Do 5fφ and 6hπ cross in BBe⁸⁺?

An electron in ℝ³ has H = −½Δ − 5/r_A − 4/r_B in atomic units, with A and B fixed R apart. In ξ = (r_A+r_B)/R and η = (r_B−r_A)/R, the level 5fφ has axial angular momentum m = 3, one node in ξ and no node in η, and 6hπ has m = 1, no node in ξ and 4 nodes in η (the names are those of the united atom). Are their energies E(R) ever equal?

Bounds are rounded outwards (lower ones down, upper ones up). The column "apart by at least" and the percentage come from the printed bounds.

5fφ starts from charge 9's 5f as −81/50 + (18/175)R². At large R, 5fφ becomes A's n = 5 parabolic state with n₁ = 1, n₂ = 0, at −1/2. There it is about −1/2 − 4/R + 6/R².
6hπ starts from charge 9's 6h as −9/8 − 0.01049R². 2pπ, 3dπ, 4fπ, 5gπ and 6hπ never cross, so at large R they end at −25/8 (n = 2 on A), −2 (n = 2 on B), −25/18 (n = 3 on A), −8/9 (n = 3 on B) and −25/32 (n = 4 on A), 6hπ with parabolic numbers n₁ = 0, n₂ = 2. There it is about −25/32 − 4/R − 48/(5R²).
These series put 5fφ lower at small R and 6hπ lower at large R.

With E = −2p²/R², 2r_Ar_B(H−E) is the sum of X = −∂(ξ²−1)∂ + m²/(ξ²−1) + p²(ξ²−1) − 9Rξ on ξ > 1 and Y = −∂(1−η²)∂ + m²/(1−η²) + p²(1−η²) − Rη on |η| < 1. 5fφ pairs X's second eigenvalue α with Y's lowest β, and 6hπ the lowest with the fifth. As α + β grows with p and vanishes at the level, a level is above a trial energy exactly when its α + β > 0 there. On Laguerre and Legendre series, X and Y are diagonal plus a sum of squares. Dropping the squares beyond a cut gives exact floors under α and β, and zeroing the coefficients beyond it gives ceilings.
At R = 2.5 and p = 2, 5fφ has α ≤ −16.8 and β ≤ 15.5, so α + β ≤ −1.3; 6hπ has α ≥ −31 and β ≥ 32, so α + β ≥ 1. So 5fφ < −2(2/2.5)² < 6hπ.
At R = 4 and p = 3.2, 5fφ has α ≥ −17 and β ≥ 20, so α + β ≥ 3; 6hπ has α ≤ −36.2 and β ≤ 35.5, so α + β ≤ −0.7. So 6hπ < −2(3.2/4)² < 5fφ.
Hence they cross between 2.5 and 4. At 4, cuts at N Laguerre and L Legendre terms give:
N | L | 6hπ | 5fφ | apart by at least | time
3 | 6 | [−1.56, −1.30] | [−1.18, −1.16] | 0.12 | 6 ms
3 | 8 | [−1.331, −1.320] | [−1.173, −1.162] | 0.147 | 7 ms
4 | 8 | [−1.326, −1.322] | [−1.168, −1.167] | 0.154 | 6 ms

Bisecting [2.5, 4], with cuts that enclose each level to 1/30 of their difference before rounding:
R | 5fφ | 6hπ | lower | N, L (each the larger of the two levels')
3 | [−1.274, −1.273] | [−1.235, −1.233] | 5fφ | 4, 8
3.5 | [−1.220, −1.217] | [−1.279, −1.276] | 6hπ | 4, 8
3.2 | [−1.250561, −1.250559] | [−1.250539, −1.250537] | 5fφ | 5, 10
3.4 | [−1.230, −1.228] | [−1.269, −1.267] | 6hπ | 4, 8
3.3 | [−1.240, −1.239] | [−1.260, −1.259] | 6hπ | 4, 9
3.25 | [−1.245, −1.244] | [−1.256, −1.254] | 6hπ | 4, 9
3.22 | [−1.2484, −1.2483] | [−1.2523, −1.2522] | 6hπ | 5, 9
3.21 | [−1.2495, −1.2494] | [−1.2514, −1.2513] | 6hπ | 5, 9
A crossing lies in [3.2, 3.21], a range of 0.31%. The product RE falls as R grows, by the virial theorem, so the energy there is between 3.21×(−1.2495)/3.2 ≥ −1.2535 and 3.2×(−1.2505)/3.21 ≤ −1.2466, using long cuts for 5fφ's floor at 3.21 and its ceiling at 3.2.

There, uncertified, 5fφ has kinetic energy 0.891, ⟨ξ⟩ = 2.31 and ⟨η⟩ = 0.11 in its eigenfunctions of X and Y, and 6hπ has 1.523, 2.09 and −0.02, so the slopes differ by 0.632/3.20 ≈ 0.20.

Since RE falls, on a stretch [x, y] the difference 5fφ − 6hπ is at least (y × 5fφ's floor at y − x × 6hπ's ceiling at x)/y:
on [5.7, 8], (5.7×1.43 − 8×0.91)/8 ≥ 0.108;
on [4.6, 5.7], (4.6×1.37 − 5.7×1.03)/5.7 ≥ 0.0756;
on [4.05, 4.6], (4.05×1.32 − 4.6×1.12)/4.6 ≥ 0.0421;
on [4, 4.05], (4×1.32 − 4.05×1.17)/4.05 ≥ 0.133.
That excludes a crossing from 4 to 8.